Which solvable potential comes closest to a cored logarithmic potential?

In the continuum in three dimensions, H = −∇² + V(r) (ħ = 1, mass ½), with V(r) = 50 ln(1 + r²). With n radial nodes, bound the levels (n = 0, ℓ = 4), (n = 3, ℓ = 0), (n = 0, ℓ = 6) and (n = 2, ℓ = 3) by pointwise comparison with solvable potentials. Errors, in brackets, are relative to the kinetic energy.

Bounds are rounded outwards (lower ones down, upper ones up). Errors and the gap come from the printed numbers.

Let U be V plus the centrifugal term. If U − W ≥ c everywhere, min–max puts each level above c plus W's level, and U − W ≤ c puts it below. Each c is proved in interval arithmetic, for rounded parameters. Only some of the forms tried are listed. On each side the last is the best, leaving aside any that barely improves on a simpler one. Errors are measured from the middle of the node count's interval.

For n = 0, ℓ = 4, U = 50 ln(1 + r²) + 20/r², and a validated node count gives 63.2477 < E < 63.2478, with a kinetic energy near 25.7.
- The Coulomb form, W = s(s − 1)/r² − b/r, has the level −b²/(2n + 2s)². With s = 5 and b = 49.9: W = 20/r² − 49.9/r and U − W ≥ 84.55, tightest at r ≈ 1.0. Adding −(49.9/10)² ≈ −24.90 gives E ≥ 59.6 (14%).
- The Pöschl–Teller form, W = α²s(s − 1)/sinh²(αr) − α²b(b + 1) sech²(αr), has the level −α²(b − s − 2n)² if b > s + 2n. With α = 0.59, s = 4.87 and b = 16.9: W = 6.56060589/sinh²(0.59r) − 105.303731 sech²(0.59r) and U − W ≥ 113.5633, tightest at r ≈ 0.81. Adding −(0.59·12.03)² ≈ −50.37735 gives E ≥ 63.185 (0.24%).
- From below, the search found no gain from moving s away from 5 in the Coulomb form.
- The oscillator form, W = s(s − 1)/r² + b²r², has the level b(4n + 2s + 1). With s = 5 and b = 4.86: W = 20/r² + 23.6196r² and U − W ≤ 11.12, tightest at r ≈ 1.1. Adding 4.86·11 ≈ 53.46 gives E ≤ 64.6 (5.3%).
- The trigonometric Rosen–Morse form, W = s(s − 1)α²/sin²(αr) − bα cot(αr), has the level −b²/(2n + 2s)² + α²(n + s)² inside a wall at π/α. With α = 0.88, s = 6.67 and b = 62.7: W = 29.28695616/sin²(0.88r) − 55.176 cot(0.88r) and U − W ≤ 51.064, tightest at r ≈ 0.78 and 1.3. Adding 5.8696² − (62.7/13.34)² ≈ 12.361 gives E ≤ 63.43 (0.71%).
- From above, the search found no gain from moving s away from 5 in the oscillator form.
The gap is 0.95%. This is how far the two best curves lie from U:
r | 0.6 | 0.81 | 1 | 1.3 | 1.6
probability inside r | 2% | 16% | 43% | 84% | 98%
Pöschl–Teller, below | 0.284 | 0.0001 | 0.025 | 0.018 | 0.319
trigonometric Rosen–Morse, above | 0.915 | 0.009 | 0.095 | 0.005 | 0.778

For n = 3, ℓ = 0, U = 50 ln(1 + r²), and a validated node count gives 76.702 < E < 76.703, with a kinetic energy near 28.2.
- Pöschl–Teller, with α = 0.6, s = 0.99 and b = 17.3: W = −0.003564/sinh²(0.6r) − 113.9724 sech²(0.6r) and U − W ≥ 114.319, tightest at r ≈ 1.6. Adding −(0.6·10.31)² ≈ −38.267 gives E ≥ 76.05 (2.3%).
- Trigonometric Rosen–Morse, with α = 1.1, s = 2.62 and b = 30.1: W = 5.135724/sin²(1.1r) − 33.11 cot(1.1r) and U − W ≤ 52.09, tightest at r ≈ 0.29 and 1.7. Adding 6.182² − (30.1/11.24)² ≈ 31.05 gives E ≤ 83.2 (23%).
- Oscillator, with s = 1 and b = 4.27: W = 18.2329r² and U − W ≤ 18.68, tightest at r ≈ 1.3. Adding 4.27·15 ≈ 64.05 gives E ≤ 82.8 (22%).

For n = 0, ℓ = 6, U = 50 ln(1 + r²) + 42/r², and a validated node count gives 81.2811 < E < 81.2812, with a kinetic energy near 31.1.
- Coulomb, with s = 7 and b = 77.5: W = 42/r² − 77.5/r and U − W ≥ 109.04, tightest at r ≈ 1.3. Adding −(77.5/14)² ≈ −30.644 gives E ≥ 78.3 (9.6%).
- Pöschl–Teller, with α = 0.52, s = 6.74 and b = 19.9: W = 10.46112704/sinh²(0.52r) − 112.462064 sech²(0.52r) and U − W ≥ 128.0532, tightest at r ≈ 1.5. Adding −(0.52·13.16)² ≈ −46.8294 gives E ≥ 81.223 (0.19%).
- Oscillator, with s = 7 and b = 4.27: W = 42/r² + 18.2329r² and U − W ≤ 18.68, tightest at r ≈ 1.3. Adding 4.27·15 ≈ 64.05 gives E ≤ 82.8 (4.9%).
- Trigonometric Rosen–Morse, with α = 0.64, s = 9.38 and b = 105: W = 32.19636224/sin²(0.64r) − 67.2 cot(0.64r) and U − W ≤ 76.676, tightest at r ≈ 1.6. Adding 6.0032² − (105/18.76)² ≈ 4.712 gives E ≤ 81.39 (0.35%).

For n = 2, ℓ = 3, U = 50 ln(1 + r²) + 12/r², and a validated node count gives 85.238 < E < 85.239, with a kinetic energy near 30.8.
- Coulomb, with s = 4 and b = 64: W = 12/r² − 64/r and U − W ≥ 97.77, tightest at r ≈ 1.1. Adding −(64/12)² ≈ −28.44 gives E ≥ 69.3 (52%).
- Pöschl–Teller, with α = 0.54, s = 3.88 and b = 19.6: W = 3.25845504/sinh²(0.54r) − 117.736416 sech²(0.54r) and U − W ≥ 124.92, tightest at r ≈ 0.59. Adding −(0.54·11.72)² ≈ −40.054 gives E ≥ 84.86 (1.2%).
- Oscillator, with s = 4 and b = 3.99: W = 12/r² + 15.9201r² and U − W ≤ 23.15, tightest at r ≈ 1.5. Adding 3.99·17 ≈ 67.83 gives E ≤ 91.0 (19%).
- Trigonometric Rosen–Morse, with α = 0.8, s = 5.84 and b = 65.4: W = 18.089984/sin²(0.8r) − 52.32 cot(0.8r) and U − W ≤ 64.42, tightest at r ≈ 0.58 and 1.8. Adding 6.272² − (65.4/15.68)² ≈ 21.94 gives E ≤ 86.4 (3.8%).

By these comparisons, the step from (n = 0, ℓ = 4) up to (n = 3, ℓ = 0) is between 12.6 and 19.7, which proves their order.